Ground-state bootstrap of an anharmonic well in a magnetic field

A spinless particle of unit mass and charge moves in ℝ², with ħ = 1, in a uniform field B = 1 across the plane. H = ½(p − A)² + V, with A = ½B(−y, x) and
  V = −2x² + 0.5x⁴ + 0.1y⁴ − 0.5x²y − 0.1x²y².
Bound the ground energy E₀ on both sides.

Bounds, including those on V and trial energies, are rounded outwards (lower ones down, upper ones up). Widths, growth factors and percentages come from the printed numbers, and keep two significant digits.

Expanded,
  H = 0.5p_x² + 0.5p_y² − 0.5xp_y + 0.5yp_x + 0.5x⁴ − 0.1x²y² + 0.1y⁴ − 0.5x²y − 1.875x² + 0.125y².
Means are averaged over the symmetry x → −x with complex conjugation. The equations of motion are
  i[H, x] = p_x + 0.5y
  i[H, y] = p_y − 0.5x
  i[H, p_x] = 0.5p_y − 2x³ + 0.2xy² + xy + 3.75x
  i[H, p_y] = −0.5p_x + 0.2x²y − 0.4y³ + 0.5x² − 0.25y
and stationarity gives
  O = x: ⟨p_x⟩ + 0.5⟨y⟩ = 0
  O = p_y: −0.5⟨p_x⟩ + 0.2⟨x²y⟩ − 0.4⟨y³⟩ + 0.5⟨x²⟩ − 0.25⟨y⟩ = 0
  O = xy: ⟨xp_y⟩ + ⟨yp_x⟩ − 0.5⟨x²⟩ + 0.5⟨y²⟩ = 0
  O = xp_x: ⟨p_x²⟩ + 0.5⟨xp_y⟩ + 0.5⟨yp_x⟩ − 2⟨x⁴⟩ + 0.2⟨x²y²⟩ + ⟨x²y⟩ + 3.75⟨x²⟩ = 0
  O = yp_y: ⟨p_y²⟩ − 0.5⟨xp_y⟩ − 0.5⟨yp_x⟩ + 0.2⟨x²y²⟩ − 0.4⟨y⁴⟩ + 0.5⟨x²y⟩ − 0.25⟨y²⟩ = 0
No operator lowers the ground energy, so ⟨O†[H, O]⟩ ≥ 0:
  O = x − iy: −⟨xp_y⟩ + ⟨yp_x⟩ + 0.5⟨x²⟩ + 0.5⟨y²⟩ + 1 ≥ 0
  O = p_x + ip_y: −0.5⟨p_x²⟩ − 0.5⟨p_y²⟩ + 2⟨x³p_y⟩ + 0.2⟨x²yp_x⟩ − 0.2⟨xy²p_y⟩ − 0.4⟨y³p_x⟩ + 0.5⟨x²p_x⟩ − ⟨xyp_y⟩ − 3.75⟨xp_y⟩ − 0.25⟨yp_x⟩ + 2.9⟨x²⟩ + 0.5⟨y²⟩ − 0.5⟨y⟩ − 1.75 ≥ 0
  O = p_x − ip_y: 0.5⟨p_x²⟩ + 0.5⟨p_y²⟩ − 2⟨x³p_y⟩ − 0.2⟨x²yp_x⟩ + 0.2⟨xy²p_y⟩ + 0.4⟨y³p_x⟩ − 0.5⟨x²p_x⟩ + ⟨xyp_y⟩ + 3.75⟨xp_y⟩ + 0.25⟨yp_x⟩ + 2.9⟨x²⟩ + 0.5⟨y²⟩ − 0.5⟨y⟩ − 1.75 ≥ 0
  O = p_x − ix: −⟨p_x²⟩ + 0.5⟨xp_y⟩ − 0.5⟨yp_x⟩ − 2⟨x⁴⟩ + 0.2⟨x²y²⟩ + ⟨x²y⟩ + 6.75⟨x²⟩ − 0.1⟨y²⟩ − 0.5⟨y⟩ − 1.375 ≥ 0
  O = p_y − iy: −⟨p_y²⟩ + 0.5⟨xp_y⟩ − 0.5⟨yp_x⟩ + 0.2⟨x²y²⟩ − 0.4⟨y⁴⟩ + 0.5⟨x²y⟩ − 0.1⟨x²⟩ + 0.35⟨y²⟩ + 0.625 ≥ 0
Products of x and p are Weyl-ordered.

The lowest Landau level and V ≥ −4.184, which a sum of squares proves, give E₀ ≥ −3.684. With mixed moments, H equals −3.2 + v†Gv, where the positive pivots of G's Gaussian elimination show that it is a sum of squares:
  v = (ip_y, p_x, y², x², y, ix, 1), G = [0.5, 0.227, 0.172, −0.208, 0.289, −0.25, −0.227; 0.227, 0.5, 0, 0, 0.25, −0.175, 0; 0.172, 0, 0.1, −0.05, 0, −0.0741, −0.18; −0.208, 0, −0.05, 0.5, −0.25, 0.0895, −1.01; 0.289, 0.25, 0, −0.25, 0.485, −0.163, 0.172; −0.25, −0.175, −0.0741, 0.0895, −0.163, 0.145, 0.097; −0.227, 0, −0.18, −1.01, 0.172, 0.097, 3.664], pivots ≈ 0.50, 0.40, 0.025, 0.33, 0.051, 0.010, 0.067
So E₀ ≥ −3.2.

By themselves, squares O†O with O above weight 2 add nothing, since their leading terms can't cancel. They count in the rows that impose both ⟨O†O⟩ ≥ 0 and ⟨O†[H, O]⟩ ≥ 0. The weights are 1 for x and y and 2 for each momentum. The table has the least and greatest ⟨H⟩ that the constraints allow, for all O up to a weight, from exactly checked semidefinite duals. The width between them is relative to E₀ − min V ≈ 2.60.

constraints | free moments | lower | upper | width | seconds
squares only | 16 | −3.09 | none | — | 0.01
both, weight 2 | 13 | −3.09 | −0.004 | 1.2 | 0.03
both, weight 3 | 27 | −1.73 | −0.58 | 0.44 | 0.08
both, weight 4 | 43 | −1.5857 | −1.528 | 0.022 | 0.3
both, weight 5 | 70 | −1.57887 | −1.5737 | 0.0020 | 2
both, weight 6 | 99 | −1.5783619 | −1.5751 | 0.0013 | 8
both, weight 7 | 143 | −1.57835399 | −1.578326 | 1.1×10⁻⁵ | 49

A trial state with 46 oscillator states a mode gives E₀ ≤ −1.57835385. With constraints left out at weight 5, each bound's distance from the opposite end of the best interval, [−1.57835399, −1.57835385], grows by the factor in brackets:

restriction | lower | upper
momenta appear in no product | −1.86 (×550) | −0.28 (×280)
no product of two momenta | −1.5873 (×17) | −1.521 (×12)
no O above weight 2 mixes variables | −1.600 (×42) | −1.19 (×83)
⟨O†[H, O]⟩ ≥ 0 only to weight 4, stationarity kept | −1.5857 (×14) | −1.528 (×11)
⟨O†O⟩ only to weight 4 | −1.5798 (×2.8) | −1.5699 (×1.8)

With ⟨H⟩ at most the trial state's energy, the constraints bound other means, beside uncertified values.

mean of | certified at weight 5 | an optimum with squares only
L = xp_y − yp_x | [2.6247, 2.6308] | 2.86
x² + y² | [5.7241, 5.7307] | 6.64
y | [1.61296, 1.61393] | 1.78
x² − y² | [−0.17283, −0.17221] | −0.17
(x² + y²)² | [39.364, 39.430] | 47.23

The trial states (x + iy)ᵐ exp(−(x² + y²)/4v) have energies
  m = 0: 0.25/v − 1.75v + 1.7v² ≤ −0.036 at v = 0.68
  m = 1: 0.5/v − 0.5 − 3.5v + 5.1v² ≤ 0.021 at v = 0.52
At B = 0, weight 5 and a trial state put the ground energy in [−1.64254, −1.64165], so the diamagnetic shift is in [0.063296, 0.064187]. Keeping the zero-field state adds B²⟨x² + y²⟩/8 ≈ 0.703, which is 1000% above the shift's upper bound. In other fields, at weight 5:

B | E₀ | ⟨xp_y − yp_x⟩
0.5 | [−1.6255, −1.6156] | [1.279, 1.319]
1.5 | [−1.5091, −1.5070] | [4.026, 4.046]
2 | [−1.41880, −1.41799] | [5.4658, 5.4739]